A two-electron InAs quantum dot in a magnetic field

Two electrons move in a continuous plane with ħω₀ = 5 meV of parabolic confinement and a perpendicular field of 0.6 T. InAs is modelled by one band with m* = 0.023, dielectric constant 15.2 and |g*| = 15, taking 1 hartree = 27211.4 meV and μ_B = 0.057884 meV/T as exact. Is the ground state a singlet or a triplet?

Bounds on ε, on energies and on the fields at which levels change order are rounded outwards (lower ones down, upper ones up). Percentages come from the printed bounds.

In meV, ½ħω_c = 0.057884 × 0.6/0.023 = 1.5100, ħω = √(5² + 1.5100²) = 5.2230, and the effective hartree is 27211.4 × 0.023/15.2² = 2.7089. So the relative motion is p² + r²/4 + λ/r with λ = √(2.7089/5.2230) = 0.72017. If λ/r raises its lowest level of angular momentum m by ε, the energy is 5.2230(2 + m + ε) − 1.5100m, less 15 × 0.057884 × 0.6 = 0.5210 for the triplets of odd m. Only m ≥ 0 can win.

In the free state, Bazley gives ε ≥ min(λ/⟨r⟩, 2), and first order ε ≤ λ⟨r⟩/(2m + 1). The tangent 1/r ≥ 3/2a − r²/2a³ leaves an oscillator.
m | ⟨r⟩ | Bazley | a | tangent | first order
0 | √(π/2) | 0.574 | 1.6 | 0.6752 + 1(√0.6484 − 1), so 0.480 | 0.903
1 | (3/2)√(π/2) | 0.383 | 2.1 | 0.5144 + 2(√0.8445 − 1), so 0.352 | 0.452
2 | (15/8)√(π/2) | 0.306 | 2.5 | 0.4321 + 3(√0.9078 − 1), so 0.290 | 0.339

Now let f be that state times n powers of r. Rayleigh–Ritz gives upper bounds, and the inner projection λ/r ≥ λ|g⟩⟨g|r|g⟩⁻¹⟨g|, on the functions g = (free Hamiltonian − energy)f, gives lower ones.
m | at λ = 0 | simple bounds | n = 8
0 | 10.446 | [13.444, 15.163] | [14.41584, 14.41585]
1 | 13.638 | [15.638, 15.999] | [15.91172, 15.91173]
2 | 17.872 | [19.470, 19.643] | [19.61066, 19.61067]
The tangent at a = 2.9 puts m = 3 above 22.383 even with the Zeeman term, and rises by about 3.6 for each further m. So the ground state is the m = 0 singlet, with the m = 1 triplet 1.49587 to 1.49589 meV higher. The simple bounds already decide among the listed m.

The first five m have these energies at other fields, where a higher m may lie lower.
B (T) | ħω | λ | m = 0 | m = 1 | m = 2 | m = 3 | m = 4
0 | √(25 + 0²) = 5.000 | 0.7361 | [13.871, 13.872] | [17.222, 17.223] | [21.700, 21.701] | [26.426, 26.427] | [31.252, 31.253]
0.15 | √(25 + 0.3775²) = 5.014 | 0.7350 | [13.906, 13.907] | [16.761, 16.762] | [21.004, 21.005] | [25.237, 25.238] | [29.829, 29.830]
0.3 | √(25 + 0.7550²) = 5.057 | 0.7319 | [14.010, 14.011] | [16.390, 16.391] | [20.426, 20.427] | [24.192, 24.193] | [28.579, 28.580]
0.9 | √(25 + 2.265²) = 5.489 | 0.7025 | [15.062, 15.063] | [15.753, 15.754] | [19.209, 19.210] | [21.364, 21.365] | [25.187, 25.188]
1.2 | √(25 + 3.020²) = 5.841 | 0.6810 | [15.914, 15.915] | [15.870, 15.871] | [19.165, 19.166] | [20.647, 20.648] | [24.321, 24.322]
1.8 | √(25 + 4.530²) = 6.747 | 0.6336 | [18.087, 18.088] | [16.742, 16.743] | [19.907, 19.908] | [20.241, 20.242] | [23.817, 23.818]

These selected pairs of levels provably change order:
m | n | between (T) | width/upper end | time
0 and 1 | 2 | 1.176 and 1.190 | 1.2% | 0.33 s
0 and 1 | 3 | 1.18109 and 1.18181 | 0.061% | 0.32 s
0 and 1 | 4 | 1.18131 and 1.18138 | 0.0059% | 0.31 s
0 and 1 | 6 | 1.18133 and 1.18134 | 0.00085% | 0.28 s
1 and 3 | 8 | 6.39719 and 6.39720 | 0.00016% | 0.35 s